Lehmann's bounds on four ¹Σ⁺ levels of CHeH⁷⁺ (line with spacings R and 3R/2, R = 0.8 bohr)

Two electrons move in the continuum around fixed nuclei: C, H and He lie on a line in that order, with spacings R and 3R/2, where R = 0.8. In atomic units Ĥ = h₁ + h₂ + 1/r₁₂, with h = −∇²/2 − 6/r_C − 1/r_H − 2/r_He. Energies omit the nuclear repulsion, 6/0.8 + 2/1.2 + 12/2 ≈ 15.167. The point group is C∞v, of whose rotations about the z axis only multiples of 45° are used to sort the states. In the sector ¹Σ⁺ (totally symmetric), the levels are E₀ ≤ E₁ ≤ …, with each multiplet counted once. Enclose the lowest few together.

Energy bounds are rounded outwards (lower ones and ρ down, upper ones up), and certified gaps are rounded up. Heights above E₀ and their percentages come from the printed bounds.

The states of h below −2.61 are counted by the eigenvalues above 1 of its Birman–Schwinger kernel. Expanding that in 1518 Sturmians, with a bound on the rest, shows that eigenvalue number 19 is at most 0.959, so there are only 18: 8×σ + 4×π + δ. Gaussian orbitals |i⟩ approximate those, and 7×σ + 3×π + δ more allow for correlation. Bounds on their residuals prove h ≥ Σ eᵢ|i⟩⟨i| − 2.61(1 − P), where P projects on all 33. These are the main ones used below, with their radius about the centre of charge, their mean inverse distance from each kind of centre (which shows where they sit) and their e:

orbital | √⟨r²⟩ | ⟨1/r_C⟩ | ⟨1/r_H⟩ | ⟨1/r_He⟩ | e
1σ | 0.600 | 6.00 | 1.26 | 0.50 | −20.262
2σ | 0.741 | 1.48 | 2.08 | 0.79 | −7.763
3σ | 1.28 | 1.55 | 0.79 | 0.44 | −6.064
4σ | 1.5 | 0.76 | 0.96 | 1.99 | −5.665
5σ | 1.7 | 0.79 | 0.99 | 0.55 | −3.771
6σ | 1.7 | 0.84 | 0.87 | 1.05 | −3.334
7σ | 2.4 | 0.74 | 0.48 | 0.31 | −3.044

Without repulsion a configuration has its bare energy, the sum of its e. A state with an electron outside P is only known to lie above −20.262 − 2.61 = −22.872, a ceiling on every bound from these orbitals. Bazley's projection restores part of the repulsion: by Cauchy–Schwarz, 1/r₁₂ is at least the operator that is (Q r₁₂ Q)⁻¹ on a set Q of configurations and 0 elsewhere, so that replacement lowers every level.

Alone in Q, a configuration is lifted by 1/⟨r₁₂⟩, which is less than its true ⟨1/r₁₂⟩, while the others stay at their bare energies. The lowest few are:

sector | configuration | bare | ⟨r₁₂⟩ | bare + 1/⟨r₁₂⟩ | ⟨1/r₁₂⟩
¹Σ⁺ | (1σ)² | −20.262 − 20.262 = −40.524 | 0.3650 | −37.78 | 3.75
¹Σ⁺ | 1σ 2σ | −20.262 − 7.763 = −28.025 | 0.9251 | −26.94 | 1.48
¹Σ⁺ | 1σ 3σ | −20.262 − 6.064 = −26.326 | 0.9345 | −25.26 | 1.50
¹Σ⁺ | 1σ 4σ | −20.262 − 5.665 = −25.927 | 1.805 | −25.37 | 0.742
¹Σ⁺ | 1σ 5σ | −20.262 − 3.771 = −24.033 | 1.578 | −23.40 | 0.789
¹Σ⁺ | 1σ 6σ | −20.262 − 3.334 = −23.596 | 1.807 | −23.04 | 0.833
¹Σ⁺ | 1σ 7σ | −20.262 − 3.044 = −23.306 | 1.963 | −22.80 | 0.720

That projection supplies a ρ ≤ Eₙ. Take the lowest n Ritz functions ψ of K correlated Gaussians, with upper bounds λ and residuals r = (Ĥ − λ)ψ. If their matrix of (Ĥ − x)(Ĥ − ρ) has k negative eigenvalues, then at least k levels lie between x and ρ, so Eₙ₋ₖ > x. That is Lehmann's bound. Even with half its kinetic energy, h is certified to stay above −42. So with T the electrons' kinetic energy and any s > 0, Ĥ + c ≥ (T + s)/2 for c = 84 + s/2. Dividing the product by Ĥ + c gives a weighted bound, in which (ρ + c)μ takes the place of ‖r‖² when x is near λ, for a certified μ ≥ 2⟨r|(T + s)⁻¹|r⟩. For comparison, "one by one" estimates the gap from applying that to single functions from the top down, each taking as its ρ the better of the result for the level above and Bazley's bound on it.

¹Σ⁺ has 15·16/2 (σ⊗σ) + 7·8/2 (π⊗π) + 2·3/2 (δ⊗δ) = 151 configurations. With Q made from the lowest orbitals:

orbitals | size of Q | E₀ ≥ | E₁ ≥ | E₂ ≥ | E₃ ≥ | E₄ ≥
1 | 1 | −37.784 | −28.025 | −26.326 | −25.927 | −24.033
2 | 3 | −37.750 | −26.923 | −26.326 | −25.927 | −24.033
4 | 4 | −37.743 | −26.920 | −26.326 | −25.927 | −24.033
5 | 7 | −37.700 | −26.914 | −25.927 | −25.205 | −24.033
8 | 13 | −37.681 | −26.873 | −25.320 | −25.189 | −24.033
12 | 25 | −37.667 | −26.845 | −25.278 | −25.183 | −23.382
18 | 47 | −37.651 | −26.840 | −25.270 | −25.140 | −23.373
25 | 84 | −37.560 | −26.797 | −25.238 | −25.062 | −23.335
33 | 151 | −37.183 | −26.727 | −25.198 | −24.966 | −23.317

Take n = 4, ρ = −23.317, s = 20 and c = 94. In brackets is each Ritz value's gap to its weighted lower bound, with both rounded outwards:

K | λ₀ | λ₁ | λ₂ | λ₃ | seconds
8 | −36.246 (29.887) | −25.890 (39.494) | −24.279 (25.390) | −24.196 (18.659) | 0.5
16 | −36.768 (2.866) | −26.465 (12.393) | −24.948 (12.212) | −24.716 (6.219) | 0.9
32 | −36.909 (0.229) | −26.642 (2.800) | −25.113 (2.764) | −24.894 (2.117) | 1.4
64 | −36.924 (0.027) | −26.684 (0.232) | −25.165 (0.493) | −24.916 (0.310) | 3.4
128 | −36.9264 (0.0028) | −26.689 (0.023) | −25.170 (0.048) | −24.920 (0.041) | 12
256 | −36.92665 (0.00041) | −26.6894 (0.0035) | −25.1714 (0.0090) | −24.9204 (0.0047) | 41

At K = 256, the certified gaps compare with the estimates from the matrix's diagonal alone:

level | ‖r‖²/(ρ − λ) | unweighted gap | μ(ρ + c)/(ρ − λ) | weighted gap | one by one
E₀ | 14.4/13.60965 ≈ 1.1 | 1.1 | 7.84×10⁻⁵·70.683/13.60965 ≈ 0.00041 | 0.00041 | 0.00052
E₁ | 13.1/3.3724 ≈ 3.9 | 6.9 | 0.000159·70.683/3.3724 ≈ 0.0033 | 0.0035 | 0.0073
E₂ | 13.5/1.8544 ≈ 7.3 | 7.3 | 0.000233·70.683/1.8544 ≈ 0.0089 | 0.0090 | 0.065
E₃ | 13.8/1.6034 ≈ 8.6 | 5.7 | 0.000106·70.683/1.6034 ≈ 0.0047 | 0.0047 | 0.0047

level | leading configurations (uncertified) | best enclosure | height above E₀
E₀ | (1σ)² 99% | [−36.92706, −36.92665] | —
E₁ | 1σ 2σ 93%, 1σ 4σ 5% | [−26.6929, −26.6894] | [10.23375, 10.23766] (±0.019%)
E₂ | 1σ 4σ 88% | [−25.1804, −25.1714] | [11.74625, 11.75566] (±0.040%)
E₃ | 1σ 3σ 91% | [−24.9251, −24.9204] | [12.00155, 12.00666] (±0.021%)